Weighted clusters for the spin-1/2 Heisenberg model on a 1/3-depleted simple cubic lattice, J = (1, 0.3, 1)

Spins 1/2 sit on an infinite simple cubic lattice with 1/3 of its sites removed. Its 3D cell has four sites (A, B1, B2, C), and B1(−1,0,0) is B1 shifted by (−1,0,0) cells. Each cell's seven bonds form three symmetry classes:
class 1, J₁ = 1: A–B1, A–B1(−1,0,0), A–B2, A–B2(−1,0,0) (making one-dimensional strands)
class 2, J₂ = 0.3: B1–B2(0,−1,0) (making dimers)
class 3, J₃ = 1: B1–C, B2–C(0,0,1) (making three-site paths)
H = Σ J Sᵢ·Sⱼ counts each bond once, with ħ = 1. Bound the ground-state energy per site, e.

Bounds are rounded outwards (lower ones down, upper ones up). Unless stated otherwise, gaps and percentages come from the printed numbers.

Let c₁, c₂, c₃ be the means of ⟨S·S⟩ over each class. Then e = c₁ + 0.075 c₂ + 0.5 c₃. Adding angular momenta shows 2c₁ + c₃ ≥ −5/4 on a three-arm star (B1, A, C, A(1,0,0)) and 2c₁ + c₂ + c₃ ≥ −3/2 on a four-arm star (B1, A, C, A(1,0,0), B2(0,−1,0)). Multiplying by 0.425 and 0.075 and summing gives e ≥ −0.6438.

Any state bounds e from above. These repeat a unit along the given cell vectors, perhaps with commuting or disjoint gates on top, so that interval arithmetic can evaluate them on the infinite lattice.
optimized unit | repeated by | e ≤
eight unentangled spins | (1,0,0) (0,2,0) (0,0,1) | −0.3937
eight spins with 14 commuting gates exp(−iθSᶻSᶻ), one a bond, in local axes | (1,0,0) (0,2,0) (0,0,1) | −0.5306
two 12-site clusters | (2,0,−1) (1,0,1) (0,2,0) | −0.5066
two 12-site clusters joined by five 4-site and one 2-site gate | (2,0,−1) (1,0,1) (0,2,0) | −0.5463

For Anderson's cluster bound, spread one cell's total couplings, 4 for c₁, 0.3 for c₂ and 2 for c₃, over the matching terms in a cluster, to make an operator W. Averaged over its symmetry copies, ⟨W⟩ = 4e in the ground state, so e ≥ λ/4 for its lowest eigenvalue λ. The weights can be tuned, and other terms added with weights that cancel over equivalent places, since neither changes that average. These are six of 50 clusters tried with tuned weights, each the best trade-off of bound and simplicity in its size range, except V, picked as a weaker contrast:
I, B1 with its four neighbours and one further site: B1, B2(0,−1,0), C, A, A(1,0,0), B2
II, a class-1 square with four of its eight neighbours: A, B1, A(1,0,0), B2, B1(0,1,0), B2(0,−1,0), C, C(0,0,1)
III, a class-3 bond with its four neighbours and five further sites: B1, C, B2(0,−1,0), B2(0,0,−1), A, A(1,0,0), B2, B1(1,0,0), B1(−1,0,0), A(0,0,−1), A(1,0,−1)
IV, a class-1 square with its eight neighbours and one further site: A, B1, A(1,0,0), B2, B1(0,1,0), B2(0,−1,0), C, C(0,0,1), B1(1,0,0), B1(−1,0,0), B1(0,0,1), B2(1,0,0), B2(−1,0,0)
V, A with its four neighbours and eight further sites: A, B1, B2, B1(−1,0,0), B2(−1,0,0), B1(0,1,0), B2(0,−1,0), B1(−1,1,0), B2(−1,−1,0), C, C(−1,0,0), C(0,0,1), C(−1,0,1)
VI, a class-1 square with its eight neighbours and four further sites: A, B1, A(1,0,0), B2, B1(0,1,0), B2(0,−1,0), C, C(0,0,1), B1(0,0,1), B2(0,0,−1), C(0,1,0), C(0,−1,1), B1(1,0,0), B1(−1,0,0), B2(1,0,0), B2(−1,0,0)

The table has certified lower bounds on e, with the number of free weights in brackets. The gap is from a row's best bound to the best trial state's energy, relative to that energy's magnitude, 0.5463.
cluster | sites | bonds by class | equal weights | tuned weights | added pair terms | added four-site terms | gap | seconds
I | 6 | 4+1+1 | −0.6943 | −0.6348 (1) | none free | none free | 16% | <0.1
II | 8 | 4+2+2 | −0.6228 | none free | none free | none free | 14% | <0.1
III | 11 | 8+1+2 | −0.6383 | −0.6112 (4) | −0.6076 (8) | −0.6071 (33) | 11% | 0.9
IV | 13 | 8+2+3 | −0.6296 | −0.5940 (6) | −0.5846 (21) | not run | 7.0% | 2
V | 13 | 4+4+4 | −0.6292 | none free | −0.6286 (1) | not run | 15% | 0.6
VI | 16 | 8+2+6 | −0.6458 | −0.5852 (3) | −0.5784 (6) | not run | 5.9% | 23
On VI, tuned weights close 61% of the gap from −0.6458 and added pair terms 6.8%. The 11 sites of III beat the 13 of V by 0.0215.

Number the sites of VI from 1 to 16. Each row's terms share its weight evenly.
for | terms | equal weight | mean in a ground state of that W | tuned weight
c₁ | 1–2, 1–4, 2–3, 3–4 | 2 | −0.319 | 2.82
c₁ | 1–14, 1–16, 3–13, 3–15 | 2 | −0.404 | 1.18
c₂ | 2–6, 4–5 | 0.3 | −0.103 | 0.3
c₃ | 2–7, 4–8 | 2/3 | −0.282 | 1.45
c₃ | 5–11, 6–12 | 2/3 | −0.733 | 0.06
c₃ | 7–10, 8–9 | 2/3 | −0.643 | 0.49
Equal weights let c₃ be −0.733 on 5–11 but −0.282 on the equivalent 2–7. Tuning gives these two terms the weights 0.030 and 0.73, and both means become −0.448 in a mixture of the tuned W's lowest states. For total Sᶻ = 0, 1, 2, 3, 4, W's lowest levels are −2.3407, −2.3407, −2.3407, −2.2869, −2.2181, and no other sector goes below the least of them. With these rounded weights, interval Cholesky factorization proves W ≥ −2.3408, so e ≥ −0.5852.

That optimum still tells apart operators that the lattice makes equivalent. Added terms equalize the sets (a), (b) and (c) in turn.
set | added terms | mean just before its turn | weight
(a) | S·S on 2–4 | 0.186 | −0.311
(a) | S·S on 13–15, 14–16 | 0.250 | 0.311
(b) | S·S on 2–12, 4–11 | 0.140 | −0.256
(b) | S·S on 5–8, 6–7 | 0.184 | 0.256
(c) | S·S on 5–7, 6–8 | 0.167 | −0.125
(c) | S·S on 9–12, 10–11 | 0.196 | 0.125
The six earlier weights are now 2.728, 1.272, 0.3, 1.528, 0.031, 0.441. With this rounding, W ≥ −2.3135, so e ≥ −0.5784, a gain of 0.0068. With unrounded weights, the three steps bring 63%, 25% and 12% of the gain.

So −0.5784 ≤ e ≤ −0.5463, which is 0.1526 to 0.1847 below the unentangled state's −0.3937. Quantum Monte Carlo on 768 sites at temperature 1/40 gives an uncertified −0.5532 ± 0.0001, 79% of the way from the lower bound to the upper.
uncertified mean | optimum of cluster VI | best trial state | difference × coefficient in e
c₁ | −0.3414 | −0.3271 | 0.0143
c₂ | −0.1968 | −0.1463 | 0.0038
c₃ | −0.4445 | −0.4165 | 0.0140
The last column adds up to 0.0321, which is cluster VI's gap.

Retuning cluster IV, without added terms, at other values of J₂ gives these bounds, beside its uncertified means:
J₂ | e ≥ | c₁ | c₂ | c₃
−0.3 | −0.5885 | −0.35 | 0.15 | −0.46
−0.1 | −0.5814 | −0.34 | 0.13 | −0.47
0.1 | −0.5832 | −0.35 | −0.20 | −0.47
0.5 | −0.6064 | −0.35 | −0.26 | −0.46
0.7 | −0.6202 | −0.34 | −0.28 | −0.45
1.1 | −0.6511 | −0.34 | −0.33 | −0.44
Used as a trial state at another J₂, the original ground state has energy e + (0.25 c₂)(J₂ − 0.3), which can't be below that row's bound. Since e ≤ −0.5463, J₂ = 1.1 gives c₂ ≥ (−0.6511 + 0.5463)/0.2 ≥ −0.524.